Band bottom of a square array of dots and antidots with plane group p4mm

A particle in the infinite continuum has H = −∇²/(4π²) + V. The cell is spanned by perpendicular vectors of length 1. With centres in fractional coordinates, V = −5 in discs of radius 0.17 centred at (0, 1/4), (0, 3/4), (1/4, 0) and (3/4, 0); V = 5 in a disc of radius 0.08 centred at (1/2, 1/2); and V = 0 elsewhere. Bound its least energy E₀.

Bounds are rounded outwards (lower ones down, upper ones up), and each term in a sum's upper bound is rounded up. Percentage widths come from the printed numbers.

The discs fill f = 4×π×0.17² ≈ 0.36317 and π×0.08² ≈ 0.02011 of the cell. So ⟨V⟩ ≈ −1.7153, its variance is σ² ≈ 6.640, and −5 ≤ E₀ ≤ −1.71. Wave vectors are listed in the reciprocal basis, so exp(2πi G·r) is periodic for integers G = (h, j), and |G|² = h² + j². The ground state is periodic, and every wave but the constant has kinetic energy t = |G|² ≥ 1. Temple's bound fails, since 1 − 5 doesn't exceed ⟨V⟩. Capping all those t at 1 lowers H to 1 + V minus the projector on the constant. So E is a lower bound if 1 + V − E is positive, with harmonic mean at least 1. At E = −4.42 that mean is 1/(0.36317/0.42 + 0.02011/10.42 + 0.61672/5.42) ≈ 1.020.

The Fourier coefficients are V(G) = Σ V f F S, where F = 2J₁(x)/x at x = 2π|G| × radius, and S is the mean of exp(−2πi G·r) over the centres. Let w sum |V(G)|² over a set of equivalent G, so that by Parseval the w total σ². Off the constant, H ≥ t − 5, so by the Schur complement any E below −4 with Σ w/(t − 5 − E) ≤ ⟨V⟩ − E is a lower bound. Try E = −5.07, with F and w calculated from unrounded values:

G | count | t | x | F | S | w | w/(t + 0.07) ≤
(1, 0) | 4 | 1 | 1.07, 0.50 | 0.864, 0.969 | 0.5, −1 | 3.1105 | 2.908
(1, 1) | 4 | 2 | 1.51, 0.71 | 0.741, 0.938 | 0, 1 | 0.03558 | 0.018
(2, 0) | 4 | 4 | 2.14, 1.01 | 0.528, 0.879 | 0, 1 | 0.03123 | 0.008
(2, 1) | 8 | 5 | 2.39, 1.12 | 0.438, 0.850 | −0.5, −1 | 0.77812 | 0.154
(2, 2) | 4 | 8 | 3.02, 1.42 | 0.219, 0.768 | −1, 1 | 0.90334 | 0.112
(3, 0) | 4 | 9 | 3.20, 1.51 | 0.162, 0.741 | 0.5, −1 | 0.1965 | 0.022
(3, 1) | 8 | 10 | 3.38, 1.59 | 0.112, 0.716 | 0, 1 | 0.04142 | 0.005
(3, 2) | 8 | 13 | 3.85, 1.81 | −0.004, 0.642 | −0.5, −1 | 0.03725 | 0.003

The remaining 1.51, or 23% of σ², has t ≥ 16 and adds at most 0.094. The total, 3.324, is under ⟨V⟩ − E ≥ 3.354, so E₀ ≥ −5.07, which is worse than −4.42, and even than min V.

Now keep all waves below t = Λ, and write [g] for a function's matrix in them. Schur's bound subtracts ([V²] − [V]²)/(Λ − 5 − E) from [V]. Capping the kinetic energy at Λ replaces [V] by [1/(Λ + V − E)]⁻¹ − Λ + E, since a positive g is at least [1/g]⁻¹. Either way, E is a lower bound if t plus that matrix has no eigenvalue below E.

waves | Λ | Ritz (upper) | Schur | capped | width/(⟨V⟩ − E₀) | time
1 | 1 | −1.71 | −5.68 | −4.42 | 158% | 3 ms
9 | 4 | −3.02 | −4.51 | −3.85 | 48% | 3 ms
21 | 8 | −3.21 | −3.81 | −3.60 | 23% | 4 ms
69 | 25 | −3.413 | −3.482 | −3.474 | 3.5% | 9 ms
193 | 64 | −3.428 | −3.446 | −3.446 | 1.0% | 45 ms
593 | 193 | −3.4337 | −3.4371 | −3.4370 | 0.19% | 0.7 s

So −3.4370 ≤ E₀ ≤ −3.4337. The table's percentages take ⟨V⟩ − E₀ as 1.7184. From 69 waves on, the width falls about as Λ^−1.4. The Ritz state has kinetic energy 0.70, and 83% and 0.0014% of its weight in the two sets of discs, which fill 36% and 2.0%.

Second-order perturbation theory has Σw/t ≈ 3.1105 + 0.0178 + 0.0078 + 0.1556 + 0.1129 + 0.0218 + 0.0041 + 0.0029, plus at most 0.095. Its energy, in [−5.25, −5.14], is provably too low.

At other strengths:

V scaled by | ⟨V⟩ | capped, one wave | E₀ from 193 waves
−1 | 1.72 | −4.03 | [−0.353, −0.338]
0.25 | −0.43 | −0.81 | [−0.618, −0.616]
1 | −1.72 | −4.42 | [−3.446, −3.428]
4 | −6.86 | −19.38 | [−17.19, −17.05]